The anatomy of a DQG certificate for HCSi, (7e, 7o)

The model geometry is linear, with these bond lengths in Å: Si–C 1.69; C–H 1.09. H is the Coulomb Hamiltonian of 7 electrons in the 7 natural orbitals of a ²B₁ CASSCF/cc-pVDZ solution, with 7 inner orbitals (5 a₁, 1 b₁, 1 b₂) kept full. This finite model is defined by its integrals in double precision, and its lower bounds say nothing about the continuum.

Orbitals (C2v labels; main atomic weights):
1 (a₁): σ(Si–C); Si 3s 34%, C 2p 29%, C 2s 28%
2 (a₁): σ on Si; Si 3s 51%, Si 3p 38%
3 (b₂): π(Si–C); C 2p 60%, Si 3p 39%
4 (b₁): π(Si–C); C 2p 70%, Si 3p 29%
5 (b₂): π*(Si–C); Si 3p 59%, C 2p 40%
6 (b₁): π*(Si–C); Si 3p 68%, C 2p 27%
7 (a₁): σ*(Si–C); Si 3p 49%, C 2s 25%

The determinant Φ with occupations |2221000⟩ and unpaired spins up lies at −327.2472 hartree. E is H's lowest doublet eigenvalue, in millihartree (mEh) from there, and −E will be called the correlation energy. Which spin and symmetry blocks of the D, Q and G conditions carry the lower bound, and which squares hold its slack?

Energy bounds are rounded outwards (lower ones down, upper ones up). The gaps and percentages that follow come from the printed numbers, except the channels' shares in Φ and Ψ, which are rounded to add up to 100%.

⟨H⟩ is linear in the one- and two-electron density matrices (the moments), so its minimum under conditions that every state obeys is a lower bound, here certified in interval arithmetic. The minimizing moments are called the optimum. With annihilators a, occupations n = a†a and their total N, ⟨B†B⟩ ≥ 0 for any linear combination B of monomials aa (D), a†a† (Q) or a†a (G). For aaa (T1) or a†aa (T2), the three-electron terms cancel in ⟨B†B + BB†⟩ ≥ 0. T2′ is ⟨B†B + CC†⟩ ≥ 0, where C is of type a†aa and B adds single annihilators to it. The moments are averaged over the doublet (Φ's and Ψ's below, too), and obey the sum rules ⟨S²⟩ = 3/4 and ⟨X(N − 7)⟩ = 0 for X = 1 or a†a. So the 7 electrons form 15/2 singlet and 27/2 triplet pairs, as do the 7 holes. The singlet operators are P(p,q) = (a_p↑a_q↓ + a_q↑a_p↓)/√2, P(p,p) = a_p↑a_p↓ and C(p,q) = (a†_p↑a_q↑ + a†_p↓a_q↓)/√2, and the triplets are represented by R(p,q) = a_p↑a_q↑ and M(p,q) = a†_p↑a_q↓. Each condition thus splits into a singlet and a triplet channel, which are matrices with a row for each operator.

Full CI (196 ²B₁ functions) gives a state Ψ with the leading weights |2221000⟩ 0.915, |2201200⟩ 0.026, |2210110⟩ 0.013, |2021020⟩ 0.012, |1211101⟩ 0.0064, |2111101⟩ 0.0039 and occupations 1.980, 1.950, 1.916, 0.988, 0.087, 0.053, 0.025. Another doublet lies only about 8.9 mEh higher, so an optimum may resemble a mixture of states more than Ψ. Ψ proves E ≤ −78.952 and is numerically exact, so a lower bound's gap to that is its own slack. DQG gives E ≥ −114.0 in 0.05 s, a gap of 35.048 mEh, or 44% of the correlation energy.

The multipliers found write H − L = Σ w B†B, with L the bound and w ≥ 0 in mEh, up to the sum rules and the spin average. So in Φ the squares add up to −L = 114 mEh. These are the largest, with the leading terms of each normalized B (all such details are uncertified).
block | terms of B that annihilate Φ | its other terms | w | ⟨B†B⟩ in Φ | product
G singlet A₁ | 0.47 C(1,7) + 0.46 C(3,5) + 0.39 C(2,7) + … | 0.24 C(2,2) + 0.20 C(5,3) + 0.18 C(6,4) − 0.13 C(4,4) − 0.11 C(1,1) + … | 869 | 0.067 | 58.2
D singlet A₁ | 0.75 P(7,7) + 0.42 P(6,6) + 0.34 P(5,5) + … | 0.15 P(2,2) + 0.08 P(3,3) + 0.08 P(1,1) | 234 | 0.035 | 8.19
Q singlet A₁ | 0.72 P†(1,2) − 0.51 P†(2,2) − 0.37 P†(1,7) + … | −0.15 P†(4,6) − 0.12 P†(6,6) − 0.05 P†(5,5) − 0.03 P†(7,7) | 278 | 0.028 | 7.78
G singlet B₁ | 0.66 C(1,4) − 0.55 C(2,6) + 0.33 C(7,6) + … | −0.14 C(6,2) − 0.08 C(4,2) + 0.08 C(4,1) + 0.02 C(6,1) − 0.02 C(7,4) | 242 | 0.025 | 6.05
That is 70% of the sum.

In Ψ they add up to the gap, and the bound would be exact if every B annihilated Ψ. These are the largest there.
block | terms of B that annihilate Φ | its other terms | w | ⟨B†B⟩ in Ψ | product
G singlet A₁ | 0.47 C(1,7) + 0.46 C(3,5) + 0.39 C(2,7) + … | 0.24 C(2,2) + 0.20 C(5,3) + 0.18 C(6,4) − 0.13 C(4,4) − 0.11 C(1,1) + … | 869 | 0.0051 | 4.43
G singlet B₁ | 0.66 C(1,4) − 0.55 C(2,6) + 0.33 C(7,6) + … | −0.14 C(6,2) − 0.08 C(4,2) + 0.08 C(4,1) + 0.02 C(6,1) − 0.02 C(7,4) | 242 | 0.0081 | 1.96
G singlet A₂ | 0.74 C(5,6) − 0.55 C(6,5) + 0.23 C(3,6) + … | −0.11 C(4,3) − 0.06 C(5,4) − 0.02 C(6,3) | 63.9 | 0.027 | 1.73
D singlet A₁ | 0.75 P(7,7) + 0.42 P(6,6) + 0.34 P(5,5) + … | 0.15 P(2,2) + 0.08 P(3,3) + 0.08 P(1,1) | 234 | 0.0072 | 1.68
That is 28% of the sum.

Each channel's share of those two sums, over all its squares before rounding, and the bound without it:
channel | rows | in Φ | in Ψ | E ≥ without it | factor on the gap
D singlet | 28 | 17% | 16% | −123.1 | ×1.26
D triplet | 21 | 1% | 13% | −119.0 | ×1.14
Q singlet | 28 | 13% | 14% | −131.9 | ×1.51
Q triplet | 21 | < 1% | 1% | −114.0 | ×1.00
G singlet | 49 | 63% | 42% | −656 | ×16.5
G triplet | 49 | 6% | 14% | −125.0 | ×1.31

Without the G singlet, the optimum violates G, for example on orbitals 3, 4 [π(Si–C)] and 5, 6 [π*(Si–C)]. Take B₁ = a†₆↑a₄↑, B₂ = a†₃↑a₅↑ and B₃ = a†₃↓a₅↓.
rounded mean of | Ψ | optimum
B₁†B₁ = n₄↑(1−n₆↑) = n₄↑ − n₄↑n₆↑ | 0.484 | 0.690
B₂†B₂ = (1−n₃↑)n₅↑ = n₅↑ − n₃↑n₅↑ | 0.039 | 0.204
B₃†B₃ = (1−n₃↓)n₅↓ = n₅↓ − n₃↓n₅↓ | 0.039 | 0.204
B₁†B₂ = a†₄↑a₆↑a†₃↑a₅↑ = a†₃↑a†₄↑a₆↑a₅↑ | −0.030 | −0.366
B₁†B₃ = a†₄↑a₆↑a†₃↓a₅↓ = a†₃↓a†₄↑a₆↑a₅↓ | −0.044 | −0.345
B₂†B₃ = a†₅↑a₃↑a†₃↓a₅↓ = −a†₃↓a†₅↑a₅↓a₃↑ | 0.009 | 0.000
For B = B₁ + B₂ + B₃, the last column gives ⟨B†B⟩ = 0.690 + 0.204 + 0.204 − 2×0.366 − 2×0.345 + 2×0.000 = −0.324, against 0.432 in Ψ.

Without the Q singlet, the optimum violates Q, for example on orbitals 3, 4 [π(Si–C)]. Take B₁ = a†₃↑a†₃↓ and B₂ = a†₄↑a†₄↓.
rounded mean of | Ψ | optimum
B₁†B₁ = (1−n₃↑)(1−n₃↓) = 1 − n₃↑ − n₃↓ + n₃↑n₃↓ | 0.029 | −0.065
B₂†B₂ = (1−n₄↑)(1−n₄↓) = 1 − n₄↑ − n₄↓ + n₄↑n₄↓ | 0.018 | −0.067
B₁†B₂ = a₃↓a₃↑a†₄↑a†₄↓ = a†₄↑a†₄↓a₃↓a₃↑ | 0.000 | −0.184
The last column's −0.067 for B₂ is already impossible, and the cross term makes it worse. For B = B₁ + B₂, ⟨B†B⟩ = −0.065 − 0.067 − 2×0.184 = −0.500, against 0.047 in Ψ.

Without the G triplet, the optimum violates G, for example on orbitals 1 [σ(Si–C)] and 2 [σ on Si]. Take B₁ = a†₁↑a₁↓ and B₂ = a†₂↑a₂↓.
rounded mean of | Ψ | optimum
B₁†B₁ = (1−n₁↑)n₁↓ = n₁↓ − n₁↑n₁↓ | 0.007 | 0.002
B₂†B₂ = (1−n₂↑)n₂↓ = n₂↓ − n₂↑n₂↓ | 0.006 | 0.000
B₁†B₂ = a†₁↓a₁↑a†₂↑a₂↓ = a†₁↓a†₂↑a₂↓a₁↑ | −0.002 | −0.021
In the last column B₂ has a mean square of about zero, which by Cauchy–Schwarz leaves no room for such a cross term. For B = B₁ + B₂, ⟨B†B⟩ = 0.002 + 0.000 − 2×0.021 = −0.040, against 0.009 in Ψ.

Without the D singlet, the optimum violates D, for example on orbitals 2 [σ on Si], 4 [π(Si–C)] and 6 [π*(Si–C)]. Take B₁ = a₂↓a₂↑, B₂ = a₄↓a₄↑ and B₃ = a₆↓a₆↑.
rounded mean of | Ψ | optimum
B₁†B₁ = n₂↑n₂↓ | 0.969 | 0.917
B₂†B₂ = n₄↑n₄↓ | 0.006 | 0.444
B₃†B₃ = n₆↑n₆↓ | 0.014 | 0.042
B₁†B₂ = a†₂↑a†₂↓a₄↓a₄↑ | −0.001 | 0.035
B₁†B₃ = a†₂↑a†₂↓a₆↓a₆↑ | −0.111 | −0.176
B₂†B₃ = a†₄↑a†₄↓a₆↓a₆↑ | 0.000 | −0.151
For B = B₁ + B₂ + 4B₃, the last column gives ⟨B†B⟩ = 0.917 + 0.444 + 16×0.042 + 2×0.035 − 8×0.176 − 8×0.151 = −0.513, against 0.309 in Ψ.

Without the D triplet, the optimum violates D, for example on orbitals 3 [π(Si–C)] and 5 [π*(Si–C)]. For B = a₅↑a₃↑, B†B = n₃↑n₅↑ has the mean 0.005 in Ψ, but −0.012 in that optimum.

Dropping a single symmetry block of G gives these lower bounds, and factors on the gap.
symmetry | rows | singlet | triplet
A₁ | 17 | −626 (×15.6) | −124.1 (×1.29)
A₂ | 8 | −114.9 (×1.03) | −114.0 (×1.00)
B₁ | 12 | −125.8 (×1.34) | −114.2 (×1.01)
B₂ | 12 | −123.5 (×1.27) | −114.4 (×1.01)

Adding three-index channels to DQG, one at a time:
added | rows | E ≥ | gap closed | seconds
T1 doublet | 112 | −94.19 | 57% | 0.08
T1 quartet | 35 | −106.3 | 22% | 0.06
T2′ doublet | 350 | −81.01 | 94% | 0.4
T2′ quartet | 147 | −98.90 | 43% | 0.1
all four | 644 | −80.751 | 95% | 0.5